⁴⁸V in the f7/2–p3/2 shell model with a surface delta force, spin 2

⁴⁸V is modelled as three protons and five neutrons outside an inert ⁴⁰Ca core, in the finite basis of the orbits 0f7/2 and 1p3/2 at ε = 0 and 2.1 MeV. They interact only through the surface delta force −4πA δ(Ω₁₂), with all radial integrals set to 1 and A = 0.5 MeV for pairs of isospin 0 and 0.4 MeV for isospin 1. Bound E, the lowest of the 1,297 levels with spin I = 2.

Bounds are rounded outwards (lower ones down, upper ones up). Gaps come from the printed numbers, and each set of other percentages is rounded to sum to 100%, counting any unlisted rest.

Diagonal elements of the interaction V, in MeV:
f7/2–f7/2, J = 0…7: −1.60, −1.05, −0.38, −0.49, −0.19, −0.47, −0.09, −0.82
f7/2–p3/2, J = 2…5: −0.69, −0.76, −0.06, −1.33 (T = 0) and −0.82, 0, −0.25, 0 (T = 1)
p3/2–p3/2, J = 0…3: −0.80, −0.60, −0.16, −0.60
Between J = 0 pairs in f7/2, p3/2, V ≈ [−1.60, −1.13; −1.13, −0.80].

Average over all determinants of protons (f7/2)³, neutrons (f7/2)⁵. Pair counts times means of the unrounded V, isospin 0 then 1, are 8.4375·(−0.6667) + 19.5625·(−0.2286) for f7/2–f7/2. With Σε = 0, this centroid, taken without regard to spin, is −10.10.

H is the sum over 28 pairs of V + (ε₁ + ε₂)/7, whose lowest eigenvalues, with their (J, T), are at least −2.231 (0, 1), −1.585 (5, 0), −1.542 (3, 0) and −1.466 (1, 0). So E ≥ 28·(−2.231) ≥ −62.47. By Yang's bound one pair state holds at most 8·18/(2·24) = 3 pairs, so filling the multiplets gives E ≥ 9·(−2.231) + 19·(−1.585) ≥ −50.20.

Minimizing ⟨H⟩ over two-body density matrices that obey necessary conditions gives a lower bound. Coupled to good angular momentum, the matrix has 30 entries, with ⟨I²⟩ = 6 (which fixes the spin only on average) and ⟨T²⟩ ≥ 2. D, Q and G require ⟨O†O⟩ ≥ 0 for O = aa, a†a† and a†a, and T1 and T2 require ⟨O†O + OO†⟩ ≥ 0 for a†a†a† and a†a†a, in blocks labelled by the rank and isospin of O. Where a row's optimum clearly violates a block not yet imposed, one is named. The last row gives up isospin averaging, to fix exactly Z = 3 valence protons.
conditions | blocks, largest size | E ≥ | gap | violated eigenvalue | time
D | 12, 3 | −42.16 | 451% | G(1, 0): −1.7 | 20 ms
DQ | 24, 3 | −42.16 | 451% | G(1, 0): −1.7 | 30 ms
DG | 28, 4 | −22.48 | 113% | T2(5/2, 1/2): −0.14 | 40 ms
DQG | 40, 4 | −22.48 | 113% | T2(5/2, 1/2): −0.14 | 50 ms
+T1 | 58, 12 | −22.45 | 112% | T2(5/2, 1/2): −0.14 | 0.1 s
+T2 | 79, 34 | −19.04 | 54% | – | 0.3 s
+sharp Z | 86, 68 | −18.17 | 39% | – | 2 s
From above, diagonalization (13,272 states, 1 s) gives −15.92. So −18.17 ≤ E ≤ −15.92 MeV, with the lower bound from the +sharp Z row, whose own certificate isn't printed. Gaps to that upper bound are shares of 5.82 MeV, the trial state's gain below the centroid.

In the trial state, the DQG certificate's squares make up its gap of 6.56 MeV (G 64%, D 36%). Of its 16 G blocks, these matter most. Listed, from unrounded values, are the lowest eigenvalue at the DQ optimum, the MeV lost if the block is dropped, its squares' value in the trial state, and the main transitions in its leading square.
block | eigenvalue | loss | value | transitions
(3, 0) | −1.68 | 1.3 | 0.59 | 72% f7/2→f7/2, 21% p3/2→f7/2, 7% f7/2→p3/2
(5, 0) | −1.15 | 1.2 | 1.14 | 52% p3/2→f7/2, 25% f7/2→p3/2, 23% f7/2→f7/2
(3, 1) | −0.37 | 0.89 | 1.72 | 47% p3/2→p3/2, 24% f7/2→f7/2, 22% p3/2→f7/2
(2, 1) | −0.17 | 0.17 | 0.34 | 74% p3/2→f7/2, 13% f7/2→f7/2, 13% p3/2→p3/2
(1, 0) | −1.68 | 0.15 | 0.14 | 62% p3/2→p3/2, 38% f7/2→f7/2
(7, 0) | −0.75 | 0.018 | 0.13 | 100% f7/2→f7/2
(2, 0) | −1.15 | 0.0055 | 0.05 | 66% p3/2→f7/2, 31% f7/2→p3/2

The orbits' occupations (uncertified), and the number of pairs in the fullest J = 0 isotriplet:
optimum | f7/2 | p3/2 | pairs
DQ | 5.76 | 2.24 | 16.69
DQG | 6.37 | 1.63 | 3.09
+T1 | 6.31 | 1.69 | 3.08
+T2 | 6.75 | 1.25 | 2.00
diagonalization | 6.82 | 1.18 | 1.13

The lowest level of each of these spins, with the same H, has these two lower bounds and upper bound:
I | DQG | +T2, proton number fixed exactly | E ≤
0 | −22.60 | −18.32 | −14.91
1 | −22.56 | −18.27 | −15.92
2 | −22.48 | −18.17 | −15.92
3 | −22.36 | −18.01 | −15.61
4 | −22.18 | −17.79 | −15.87
5 | −21.96 | −17.51 | −15.57
6 | −21.69 | −17.17 | −15.34
These figures can't order I = 0, 2, 3, 4, 5 or 6 against I = 1.